Squares of spin sums for a Heisenberg magnet on a graph of seven sites and nine bonds

Site i has spin sᵢ and spin vector Sᵢ (ħ = 1). Enclose the lowest eigenvalue E₀ of
  (a) H = 5S₁·S₂ + 3S₁·S₃ + S₂·S₄ + S₂·S₅ + 3S₃·S₆ + 3S₃·S₇ + S₄·S₅ + 5S₄·S₆ + 5S₅·S₇, with all spins 5/2
  (b) H = 2S₁·S₂ + S₁·S₃ + 2S₂·S₄ + 2S₂·S₅ + S₃·S₆ + S₃·S₇ + 2S₄·S₅ + 2S₄·S₆ + 2S₅·S₇, with all spins 2

Bounds are rounded outwards (lower ones down, upper ones up). Percentages come from the rounded numbers as printed, and those for product states are rounded up.

(a) Each Sᵢ² is a number, so any diagonal may be added to the matrix of couplings. The diagonal (7, 5, 8, 4, 5, 8, 7) makes it positive semidefinite:
  2H + 7S₁² + 5S₂² + 8S₃² + 4S₄² + 5S₅² + 8S₆² + 7S₇² = (1/7)(7S₁ + 5S₂ + 3S₃)² + (1/7)(3S₃ + 5S₅ + 7S₇)² + (1/8)(3S₃ + 5S₄ + 8S₆)² + (1/56)(8S₂ − 15S₃ + 7S₄ + 8S₅)² + (2/7)S₃² + (1/14)(2S₂ − S₅)² + (3/14)S₅².
So E₀ ≥ −[7·(35/4) + 5·(35/4) + 8·(35/4) + 4·(35/4) + 5·(35/4) + 8·(35/4) + 7·(35/4)]/2 = −385/2 = −192.5. Not every square can vanish:
  S₃² ≥ 35/4, as its spin is at least 5/2.
  (2S₂ − S₅)² ≥ 75/4. With A = S₂ and B = S₅ it equals −2(A + B)² + 6A² + 3B², which is least when A + B, A and B have the spins 5, 5/2 and 5/2.
  S₅² ≥ 35/4, as its spin is at least 5/2.
This adds [(2/7)·(35/4) + (1/14)·(75/4) + (3/14)·(35/4)]/2, and E₀ ≥ −2655/14 ≥ −189.6429.

For an upper bound, take coherent spins in a plane, with sites 1 to 7 at 0°, 210°, 150°, 90°, 150°, 300°, 330°. Each bond gives its coupling times sᵢsⱼ times a cosine. Leaving out any zeros, ⟨H⟩ = (125/4)·(−√3/2) + (75/4)·(−√3/2) + (25/4)·(−1/2) + (25/4)·(1/2) + (75/4)·(−√3/2) + (75/4)·(−1) + (25/4)·(1/2) + (125/4)·(−√3/2) + (125/4)·(−1) = −375/8 − 50√3 ≤ −133.4775. For classical vectors of lengths sᵢ the same identity gives H ≥ −275/2, so no product state is more than 3.1% deeper.

To do better, take the state with
  S₁ + S₇ (spin 5) and S₂ + S₃ + S₅ (spin 15/2) coupled to spin 5/2 up, with scalar product −85/2 and ⟨S₁ᶻ⟩ = ⟨S₇ᶻ⟩ = −25/14, ⟨S₂ᶻ⟩ = ⟨S₃ᶻ⟩ = ⟨S₅ᶻ⟩ = 85/42
  the singlet S₄·S₆ = −35/4
In a group of sites at its largest spin p, Sᵢ acts as sᵢ/p times the group's spin, and an inner bond gives sᵢsⱼ. The moments follow from a rule: if spins p and q are coupled to total spin S with Sᶻ = S, the first has the mean z component [S(S+1) + p(p+1) − q(q+1)]/(2S + 2). A bond between separate factors of the state gives ⟨Sᵢᶻ⟩⟨Sⱼᶻ⟩. This gives ⟨H⟩ = 5·(−85/12) + 3·(−85/12) + 25/4 + 3·(−85/12) + 5·(−35/4) + 5·(−85/12) = −905/6 ≤ −150.8333.

Hence −189.6429 ≤ E₀ ≤ −150.8333, a gap of 26% of the trial energy's depth below the spectrum's mean (at 0).

(b) The diagonal (2, 4, 2, 4, 4, 2, 2) makes the couplings positive semidefinite:
  2H + 2S₁² + 4S₂² + 2S₃² + 4S₄² + 4S₅² + 2S₆² + 2S₇² = (1/2)(2S₁ + 2S₂ + S₃)² + (1/2)(S₃ + 2S₄ + 2S₆)² + (1/2)(S₃ + 2S₅ + 2S₇)² + (1/2)(−2S₂ + S₃ − 2S₄ − 2S₅)².
So E₀ ≥ −[2·6 + 4·6 + 2·6 + 4·6 + 4·6 + 2·6 + 2·6]/2 = −60. Also
  (2S₁ + 2S₂ + S₃)² ≥ 2. With A = S₁ + S₂ and B = S₃ it equals 2(A + B)² + 2A² − B², which is least when the spins are 1, 1 and 2.
  (S₃ + 2S₄ + 2S₆)² ≥ 2. With A = S₃ and B = S₄ + S₆ it equals 2(A + B)² − A² + 2B², which is least when the spins are 1, 2 and 1.
  (S₃ + 2S₅ + 2S₇)² ≥ 2. With A = S₃ and B = S₅ + S₇ it equals 2(A + B)² − A² + 2B², which is least when the spins are 1, 2 and 1.
  (−2S₂ + S₃ − 2S₄ − 2S₅)² ≥ 6. With A = S₂ + S₄ + S₅ and B = S₃ it equals −2(A + B)² + 6A² + 3B², which is least when the spins are 2, 0 and 2.
This adds [(1/2)·2 + (1/2)·2 + (1/2)·2 + (1/2)·6]/2, and E₀ ≥ −57.

For an upper bound, take coherent spins in a plane, with sites 1 to 7 at 0°, 150°, 240°, 0°, 240°, 150°, 60°. Then ⟨H⟩ = 8·(−√3/2) + 4·(−1/2) + 8·(−√3/2) + 4·(−1) + 8·(−1/2) + 8·(−√3/2) + 8·(−1) = −18 − 12√3 ≤ −38.7846. For classical vectors the same identity gives H ≥ −40, so no product state is more than 3.2% deeper.

To do better, take the state with
  S₁ + S₅ (spin 4) and S₂ + S₇ (spin 4) coupled to spin 0, with scalar product −20
  S₆ and S₃ + S₄ (spin 4) coupled to spin 2 up, with scalar product −10 and ⟨S₃ᶻ⟩ = ⟨S₄ᶻ⟩ = 5/3, ⟨S₆ᶻ⟩ = −4/3
This gives ⟨H⟩ = 2·(−5) + 2·(−5) − 5 + 2·(−5) + 2·(−5) = −45.

Hence −57 ≤ E₀ ≤ −45, a gap of 27% of the trial energy's depth below the spectrum's mean (at 0).